A sum of squares for a Heisenberg magnet on a graph of six sites and nine bonds

Site i has spin sᵢ and spin vector Sᵢ (ħ = 1). Enclose the lowest eigenvalue E₀ of
  (a) H = 2S₁·S₂ + 2S₁·S₃ + 3S₁·S₄ + 2S₂·S₃ + 3S₂·S₄ + 3S₃·S₄ + 4S₄·S₅ + 4S₄·S₆ + 3S₅·S₆, with all spins 1/2
  (b) H = 5S₁·S₂ + 5S₁·S₃ + 2S₁·S₄ + 5S₂·S₃ + 2S₂·S₄ + 2S₃·S₄ + 5S₄·S₅ + 5S₄·S₆ + 3S₅·S₆, with all spins 1/2

Bounds are rounded outwards (lower ones down, upper ones up). Percentages come from the rounded numbers as printed.

(a) The aim is to write the energy as a constant plus squares A†A, whose means cannot be negative. Write [i j] for 4Sᵢ·Sⱼ. For spins ½, [i j]² = 3 − 2[i j] and [i j][j k] + [j k][i j] = 2[i k]. H is unchanged by the site permutations (1 2 3), (1 2) and (5 6). Average the ground state over the group that these generate, and write ≃ between operators that then have equal means. Let K = 4H ≃ 6[1 2] + 9[1 4] + 8[4 5] + 3[5 6], and take
  A₁ = 3 + [4 5] + [4 6] + [5 6]
    A₁² = 18 + 6[4 5] + 6[4 6] + 6[5 6] ≃ 18 + 12[4 5] + 6[5 6]
  A₂ = 7 + 2[1 4] + 2[2 4] + 2[3 4] + [4 5] + [4 6]
    A₂² = 91 + 20[1 4] + 20[2 4] + 20[3 4] + 12[4 5] + 12[4 6] + 8[1 2] + 8[1 3] + 4[1 5] + 4[1 6] + 8[2 3] + 4[2 5] + 4[2 6] + 4[3 5] + 4[3 6] + 2[5 6] ≃ 91 + 60[1 4] + 24[4 5] + 24[1 2] + 24[1 5] + 2[5 6]
  A₃ = 2[1 6] + 2[2 6] + 2[3 6] + [4 6]
    A₃² = 39 − 8[1 6] + 8[1 2] + 8[1 3] + 4[1 4] − 8[2 6] + 8[2 3] + 4[2 4] − 8[3 6] + 4[3 4] − 2[4 6] ≃ 39 − 24[1 5] + 24[1 2] + 12[1 4] − 2[4 5]
Let W = 7A₁² + 2A₂² + 2A₃², and compare it with the energy term by term:
operator | coefficient in W | in 16K
[1 2] | 2·24 + 2·24 = 96 | 96
[1 4] | 2·60 + 2·12 = 144 | 144
[4 5] | 7·12 + 2·24 + 2·(−2) = 128 | 128
[5 6] | 7·6 + 2·2 = 46 | 48
[1 5] | 2·24 + 2·(−24) = 0 | 0
1 | 7·18 + 2·91 + 2·39 = 386 | 0
So 16K ≃ W − 386 + 2[5 6]. As ⟨W⟩ ≥ 0 and each bracket is −3 or 1, 4E₀ ≥ (−386 − 6)/16 = −49/2 = −24.5.

For an upper bound, take the state with
  the singlets S₁·S₄ = S₂·S₃ = S₅·S₆ = −3/4
A bond between separate factors of the state gives ⟨Sᵢᶻ⟩⟨Sⱼᶻ⟩. This gives ⟨H⟩ = 3·(−3/4) + 2·(−3/4) + 3·(−3/4) = −6.

Hence −6.125 ≤ E₀ ≤ −6, a gap of 2.1% of the trial energy's depth below the spectrum's mean (at 0). Numerically (uncertified) E₀ ≈ −6.0000, so the lower bound has all of the slack.

(b) Average as before. Let K = 4H ≃ 15[1 2] + 6[1 4] + 10[4 5] + 3[5 6], and take
  A₁ = 3 + [4 5] + [4 6] + [5 6]
    A₁² = 18 + 6[4 5] + 6[4 6] + 6[5 6] ≃ 18 + 12[4 5] + 6[5 6]
  A₂ = 9 + 3[1 2] + 3[1 3] + 3[2 3] − [2 5]
    A₂² = 165 + 54[1 2] + 54[1 3] + 54[2 3] − 20[2 5] − 6[1 5] − 6[1 3][2 5] − 6[3 5] ≃ 165 + 162[1 2] − 32[1 5] − 6[1 2][3 5]
  A₃ = 5 + [1 4] + [2 4] + [3 4] + [4 5] + [4 6]
    A₃² = 40 + 8[1 4] + 8[2 4] + 8[3 4] + 8[4 5] + 8[4 6] + 2[1 2] + 2[1 3] + 2[1 5] + 2[1 6] + 2[2 3] + 2[2 5] + 2[2 6] + 2[3 5] + 2[3 6] + 2[5 6] ≃ 40 + 24[1 4] + 16[4 5] + 6[1 2] + 12[1 5] + 2[5 6]
Let W = 6A₁² + A₂² + 3A₃²:
operator | in W | in 12K
[1 2] | 162 + 3·6 = 180 | 180
[1 4] | 3·24 = 72 | 72
[4 5] | 6·12 + 3·16 = 120 | 120
[5 6] | 6·6 + 3·2 = 42 | 36
[1 5] | −32 + 3·12 = 4 | 0
[1 2][3 5] | −6 | 0
1 | 6·18 + 165 + 3·40 = 393 | 0
So 12K ≃ W − 393 − 6[5 6] − 4[1 5] + 6[1 2][3 5]. Thus 4E₀ ≥ (−393 − 6 − 4 − 18)/12 = −421/12 ≥ −35.0834.

For an upper bound, take the state with
  S₅ + S₆ (spin 1) and S₄ coupled to spin 1/2 up, with scalar product −1 and ⟨S₄ᶻ⟩ = −1/6, ⟨S₅ᶻ⟩ = ⟨S₆ᶻ⟩ = 1/3
  the singlet S₁·S₂ = −3/4
  S₃ᶻ = 1/2
In a group of sites at its largest spin p, Sᵢ acts as sᵢ/p times the group's spin, and an inner bond gives sᵢsⱼ. The moments follow from a rule: if spins p and q are coupled to total spin S with Sᶻ = S, the first has the mean z component [S(S+1) + p(p+1) − q(q+1)]/(2S + 2). This gives ⟨H⟩ = 5·(−3/4) + 2·(1/2)·(−1/6) + 5·(−1/2) + 5·(−1/2) + 3·(1/4) = −49/6 ≤ −8.1666.

Hence −8.7709 ≤ E₀ ≤ −8.1666, a gap of 7.4% of the trial energy's depth below the spectrum's mean (at 0). Numerically E₀ ≈ −8.2944, so the lower bound has 79% of the slack.